Random springs in a harmonic square lattice: the zero-point energy

Atoms of mass 1 on the infinite square lattice have one displacement x each. A site has 4 neighbours. A bond costs ½K(x_i − x_j)², with K = 1. Independently, with probability 1/5, each bond has its stiffness multiplied by 9.
Bound the quantum ground-state energy per atom, e, with ħ = 1.

Bounds and ranges, including those in percent, are rounded outwards (lower ends down, upper ends up). Gaps and other percentages come from the printed bounds.

Let ξ = 1 or 9 be the factor on a bond's stiffness, so that ξ_k = ⟨ξᵏ⟩ = 2.6, 17, 146.6, 1313, 11810.6. With D the force-constant matrix in mass-weighted coordinates, e = ½ tr √D per atom. This is 0.9580 to 0.9581 if every ξ = 1, and 2.8742 to 2.8743 if every ξ = 9. It is jointly concave in the ξ's and, as a trace norm, jointly convex in their square roots. By Jensen's inequality, the uniform crystal with ξ = 2.6 gives e ≤ 1.545, and that with ξ = 1.96 = ⟨√ξ⟩² gives e ≥ 1.341. The latter is also the energy of two pure domains, up to rounding.

At most μ₀ = 1 mode per atom can have ω > 0. The moments μ_k = tr Dᵏ per atom are sums over closed walks on the springs. Staying on one has the weight K(1/m_i + 1/m_j), and stepping to another at the same atom ±K/m. Using one bond j times brings a factor ξ_j:
μ₁ = 4ξ₁ = 10.4
μ₂ = 8ξ₂ + 12ξ₁² = 217.12
μ₃ = 16ξ₃ + 72ξ₁ξ₂ + 24ξ₁³ = 5949.824
μ₄ = 32ξ₄ + 192ξ₁ξ₃ + 108ξ₂² + 312ξ₁²ξ₂ + 32ξ₁⁴ = 183728.0832
μ₅ = 64ξ₅ + 480ξ₁ξ₄ + 600ξ₂ξ₃ + 1080ξ₁²ξ₃ + 1200ξ₁ξ₂² + 800ξ₁³ξ₂ + 80ξ₁⁵ = 6110338.3808

Now 2e sums ω over the modes, and μ_k sums ω²ᵏ. By Hölder's inequality, e ≤ ½√(μ₀μ₁) ≤ 1.6125 and e ≥ ½√(μ₁³/μ₂) ≥ 1.1380. Polynomials that are nonnegative for ω ≥ 0 and have no odd power beyond ω, summed over the modes, do better:
(ω − 2)²(ω − 5)²(ω² + 14ω + 59) = ω⁶ − 68ω⁴ + 2211ω² − 6860ω + 5900 ≥ 0, so 13720e ≤ 5900μ₀ + 2211μ₁ − 68μ₂ + μ₃, or e ≤ 1.4636.
ω(ω − 3)²(ω − 6)²(11ω³ + 198ω² + 1251ω + 2916) = 11ω⁸ − 1026ω⁶ + 33291ω⁴ − 539460ω² + 944784ω ≥ 0, so 1889568e ≥ 539460μ₁ − 33291μ₂ + 1026μ₃ − 11μ₄, or e ≥ 1.3049.

Such polynomials with n double roots need the moments up to μ_2n, and the best roots are Gauss nodes. The moments are exact, from an expansion in the fluctuations of ξ with the listed number of terms.
n | μ_2n/μ_(2n−1) | terms | e ≥ | e ≤ | gap/upper bound | seconds from n − 1 to n
2 | 30.9 | 111 | 1.310 | 1.458 | 10% | 0.003
3 | 35.2 | 819 | 1.378 | 1.437 | 4.1% | 0.005
4 | 38.1 | 5708 | 1.398 | 1.431 | 2.3% | 0.02
5 | 40.4 | 38428 | 1.4072 | 1.4272 | 1.4% | 0.2
6 | 42.1 | 253320 | 1.4123 | 1.4255 | 0.93% | 1
7 | 43.6 | 1647180 | 1.4151 | 1.4244 | 0.65% | 7
In all, 1.4151 ≤ e ≤ 1.4244.

The random mixture lies 5.4% to 6.3% above two pure domains. At other probabilities, with n = 6:
probability | μ₁ | μ₂ | e ≥ | e ≤ | excess over domains
0.1 | 7.2 | 110.88 | 1.1854 | 1.1978 | 3.1% to 4.2%
0.25 | 12 | 276 | 1.5225 | 1.5355 | 5.9% to 6.9%
0.5 | 20 | 628 | 2.0353 | 2.0453 | 6.2% to 6.8%
0.75 | 28 | 1076 | 2.4822 | 2.4888 | 3.6% to 4.0%
0.9 | 32.8 | 1390.88 | 2.7215 | 2.7268 | 1.4% to 1.7%